Testing the harmonic approximation for a quadratic-plus-quartic potential in three dimensions

(a) A particle in three dimensions has H = −∇² + V with V = r⁴/2 + 4r² (ħ²/2m = 1). E₀ is its lowest energy. Let C be the estimate of E₀ from the harmonic approximation at the minimum of V. Prove or refute the claim E₀ ≥ C.
(b) E₀ is its lowest energy with angular momentum ℓ = 2. The rest is as in (a).
(c) E₀ is its lowest energy with angular momentum ℓ = 3. The rest is as in (a).

Bounds are rounded outwards (lower ones down, upper ones up). Gaps and percentages come from the rounded numbers as printed.

(a) The ground state has no node, so work among radial states. Here ∇²ψ = ψ″ + 2ψ′/r, with weight r².

V is least at r = 0, where V ≈ 4r², a 3-dimensional oscillator. So C = 3·2 = 6.

For real W(r), integrating ‖ψ′ + Wψ‖² by parts gives H = A†A + U, with A = d/dr + W and U = V + div W − W², where div W = W′ + 2W/r (it is enough to treat ψ that vanish near r = 0). As A†A ≥ 0, E₀ ≥ inf U, and a number lies under U if the difference can be written with no negative term. With W = ar, U = r⁴/2 + (4 − a²)r² + 3a, and inf U is largest near a = 2.17. For W = 9r/4,
  div W = 27/4 and W² = 81r²/16
  U = r⁴/2 − 17r²/16 + 27/4
  U − 37/6 = r⁴/2 − 17r²/16 + 7/12 = (1/2)(r² − 17/16)² + 29/1536 ≥ 0
so E₀ ≥ 37/6 > 6.1666. That exceeds C, so the claim is true here.

Upper bound. The mean energy of any trial state is at least E₀. The state ψ = e^(−ar²/2) has ⟨rⁿ⁺²⟩/⟨rⁿ⟩ = (n + 3)/(2a), and kinetic energy 3a/2. So ⟨H⟩ = 3a/2 + 15/(8a²) + 6/a, which has a minimum near a = 2.26, and a = 9/4 gives E₀ ≤ 27/8 + 10/27 + 8/3 = 1385/216 < 6.4121.

So 6.1666 ≤ E₀ ≤ 6.4121, a gap of 3.8% of the zero-point energy. Numerically (uncertified) E₀ ≈ 6.40836. On the same scale the lower bound misses it by 3.8%, and the upper by 0.058%. C = 6 lies below the numerical E₀ by 6.4% of that scale.

(b) Writing ψ = r²Yf(r), with Y a spherical harmonic, makes f a radial function in 7 dimensions, with ∇²f = f″ + 6f′/r and weight r⁶.

V is least at r = 0, where V ≈ 4r², a 7-dimensional oscillator. So C = 7·2 = 14.

For real W(r), integrating ‖f′ + Wf‖² by parts gives H = A†A + U, with A = d/dr + W and U = V + div W − W², where div W = W′ + 6W/r (it is enough to treat f that vanish near r = 0). With W = ar, U = r⁴/2 + (4 − a²)r² + 7a, and inf U is largest near a = 2.34. For W = 7r/3,
  div W = 49/3 and W² = 49r²/9
  U = r⁴/2 − 13r²/9 + 49/3
  U − 61/4 = r⁴/2 − 13r²/9 + 13/12 = (1/2)(r² − 13/9)² + 13/324 ≥ 0
so E₀ ≥ 61/4 = 15.25. That exceeds C, so the claim is true here.

Upper bound. The state f = e^(−ar²/2) has ⟨rⁿ⁺²⟩/⟨rⁿ⟩ = (n + 7)/(2a), and kinetic energy 7a/2. So ⟨H⟩ = 7a/2 + 63/(8a²) + 14/a, which has a minimum near a = 2.42, and a = 12/5 gives E₀ ≤ 42/5 + 175/128 + 35/6 = 29953/1920 < 15.601.

So 15.250 ≤ E₀ ≤ 15.601, a gap of 2.3% of the height above the bottom of the well. Numerically (uncertified) E₀ ≈ 15.5892. On the same scale the lower bound misses it by 2.2%, and the upper by 0.076%. C = 14 lies below the numerical E₀ by 10% of that scale.

(c) Writing ψ = r³Yf(r), with Y a spherical harmonic, makes f a radial function in 9 dimensions, with ∇²f = f″ + 8f′/r and weight r⁸.

V is least at r = 0, where V ≈ 4r², a 9-dimensional oscillator. So C = 9·2 = 18.

For real W(r), integrating ‖f′ + Wf‖² by parts gives H = A†A + U, with A = d/dr + W and U = V + div W − W², where div W = W′ + 8W/r (it is enough to treat f that vanish near r = 0). With W = ar, U = r⁴/2 + (4 − a²)r² + 9a, and inf U is largest near a = 2.42. For W = 5r/2,
  div W = 45/2 and W² = 25r²/4
  U = r⁴/2 − 9r²/4 + 45/2
  U − 639/32 = r⁴/2 − 9r²/4 + 81/32 = (1/2)(r² − 9/4)² ≥ 0
so E₀ ≥ 639/32 > 19.96. That exceeds C, so the claim is true here.

Upper bound. The state f = e^(−ar²/2) has ⟨rⁿ⁺²⟩/⟨rⁿ⟩ = (n + 9)/(2a), and kinetic energy 9a/2. So ⟨H⟩ = 9a/2 + 99/(8a²) + 18/a, which has a minimum near a = 2.49, and a = 5/2 gives E₀ ≤ 45/4 + 99/50 + 36/5 = 2043/100 = 20.43.

So 19.96 ≤ E₀ ≤ 20.43, a gap of 2.3% of the height above the bottom of the well. Numerically (uncertified) E₀ ≈ 20.415. On the same scale the lower bound misses it by 2.2%, and the upper by 0.073%. C = 18 lies below the numerical E₀ by 12% of that scale.